Ground-state bootstrap of three planar rotors with antiferromagnetic coupling

The angles φⱼ have period 2π, and nⱼ = −i ∂/∂φⱼ has no cut-off. H = n₁² + n₂² + 2n₃² + V, with
  V = 2 cos 2φ₁ + 2 cos(φ₁ − φ₃) + 2 cos(φ₁ − φ₂) + 2 cos 2φ₂ + 2 cos 2φ₃.
Bound the ground energy E₀ on both sides.

Bounds are rounded outwards (lower ones down, upper ones up). Gaps and growth factors come from the printed numbers.

The ground state is invariant under (φ₁, φ₂, φ₃) → (−φ₁, −φ₂, −φ₃) and (φ₁, φ₂, φ₃) → (φ₁ + π, φ₂ + π, φ₃ + π). For an angle θ, write i[H, θ] = 2κm with [θ, m] = i, and V′ = i[m, V]. The stationarity of m sin tθ is the recursion 2κt⟨m cos tθ m⟩ = ⟨V′ sin tθ⟩ − ½κt³⟨cos tθ⟩. For instance, at t = 1:
  θ = 2φ₁: κ = 4, m = 0.5n₁, V′ = −2 sin 2φ₁ − sin(φ₁ − φ₃) − sin(φ₁ − φ₂)
    ⟨m cos θ m⟩ = (−2 − 4⟨cos 2φ₁⟩ − ⟨cos(φ₁ + φ₂)⟩ − ⟨cos(φ₁ + φ₃)⟩ + 2⟨cos 4φ₁⟩ + ⟨cos(3φ₁ − φ₃)⟩ + ⟨cos(3φ₁ − φ₂)⟩)/16
  θ = φ₁ − φ₃: κ = 3, m = (n₁ − 2n₃)/3, V′ = (−4 sin 2φ₁ − 6 sin(φ₁ − φ₃) − 2 sin(φ₁ − φ₂) + 8 sin 2φ₃)/3
    ⟨m cos θ m⟩ = (−6 − 12⟨cos(φ₁ + φ₃)⟩ − 9⟨cos(φ₁ − φ₃)⟩ − 2⟨cos(φ₂ − φ₃)⟩ + 4⟨cos(3φ₁ − φ₃)⟩ + 6⟨cos(2φ₁ − 2φ₃)⟩ + 2⟨cos(2φ₁ − φ₂ − φ₃)⟩ + 8⟨cos(φ₁ − 3φ₃)⟩)/36
  θ = φ₁ − φ₂: κ = 2, m = 0.5n₁ − 0.5n₂, V′ = −2 sin 2φ₁ − sin(φ₁ − φ₃) − 2 sin(φ₁ − φ₂) + 2 sin 2φ₂
    ⟨m cos θ m⟩ = −0.25 − 0.5⟨cos(φ₁ + φ₂)⟩ − 0.25⟨cos(φ₁ − φ₂)⟩ − 0.125⟨cos(φ₂ − φ₃)⟩ + 0.25⟨cos(3φ₁ − φ₂)⟩ + 0.125⟨cos(2φ₁ − φ₂ − φ₃)⟩ + 0.25⟨cos(2φ₁ − 2φ₂)⟩ + 0.25⟨cos(φ₁ − 3φ₂)⟩

For a real periodic F, H is the local energy ε = (H exp F)/exp F plus a positive form in the operators ∂ⱼ − ∂ⱼF. Take
  F = −0.38 cos 2φ₁ − 0.23 cos(φ₁ − φ₃) − 0.26 cos(φ₁ − φ₂) − 0.37 cos 2φ₂ − 0.21 cos 2φ₃
  ∂₁F = 0.76 sin 2φ₁ + 0.23 sin(φ₁ − φ₃) + 0.26 sin(φ₁ − φ₂)
  ∂₂F = −0.26 sin(φ₁ − φ₂) + 0.74 sin 2φ₂
  ∂₃F = −0.23 sin(φ₁ − φ₃) + 0.42 sin 2φ₃
  ε = −0.88595 + 0.48 cos 2φ₁ − 0.39 cos(φ₁ + φ₂) − 0.368 cos(φ₁ + φ₃) + 1.31 cos(φ₁ − φ₃) + 1.48 cos(φ₁ − φ₂) + 0.52 cos 2φ₂ − 0.0598 cos(φ₂ − φ₃) + 0.32 cos 2φ₃ + 0.2888 cos 4φ₁ + 0.1748 cos(3φ₁ − φ₃) + 0.1976 cos(3φ₁ − φ₂) + 0.07935 cos(2φ₁ − 2φ₃) + 0.0598 cos(2φ₁ − φ₂ − φ₃) + 0.0676 cos(2φ₁ − 2φ₂) + 0.1932 cos(φ₁ − 3φ₃) + 0.1924 cos(φ₁ − 3φ₂) + 0.2738 cos 4φ₂ + 0.1764 cos 4φ₃
A sum of squares proves ε ≥ −4.7, so E₀ ≥ −4.7.

At level L, an operator O combines products of up to L of V's exponentials, and of up to L − 1 with one nⱼ. Every state has ⟨O†O⟩ ≥ 0, and the ground state is stationary and has ⟨O†[H, O]⟩ ≥ 0 too. The least and greatest ⟨H⟩ that they allow bound E₀, by exactly checked semidefinite duals. The gap is from the lower bound to the best trial energy, relative to the energy gained from V, −E₀ ≈ 3.26.

L | operators | lower, from ⟨O†O⟩ alone | lower | upper | gap | seconds
1 | 14 | −4.06 | −3.86 | none | 0.18 | 0.1
2 | 86 | −3.309 | −3.287 | 1.93 | 0.0071 | 26

Trial states give E₀ ≤ −3.194 (a product state) and E₀ ≤ −3.264 (all |nⱼ| ≤ 9). With constraints left out at level 2:

restriction | lower | distance from the best trial energy grows by
no exponential multiplies an nⱼ | −3.38 | ×5.0
no new operator uses 2φ₁ | −3.322 | ×2.5
no new operator uses 2φ₂ | −3.320 | ×2.4

The constraints bound other means too. The last two columns are uncertified.

mean of | certified at level 2, with ⟨H⟩ ≤ the trial energy | an optimum of ⟨O†O⟩ ≥ 0 at level 1 | product state
cos(φ₁ − φ₂) | [−0.780, −0.739] | −0.77 | −0.75
cos(φ₁ − φ₃) | [−0.708, −0.636] | −0.72 | −0.65
cos 2φ₁ | [−0.592, −0.558] | −0.54 | −0.60
cos 2φ₂ | [−0.563, −0.526] | −0.59 | −0.56

Second-order perturbation theory gives −2.917, which is provably too high. The harmonic approximation min V + ½Σω, with min V ≈ −10 and ω ≈ 4.13, 5.00, 6.47, gives −2.2, which is provably too high.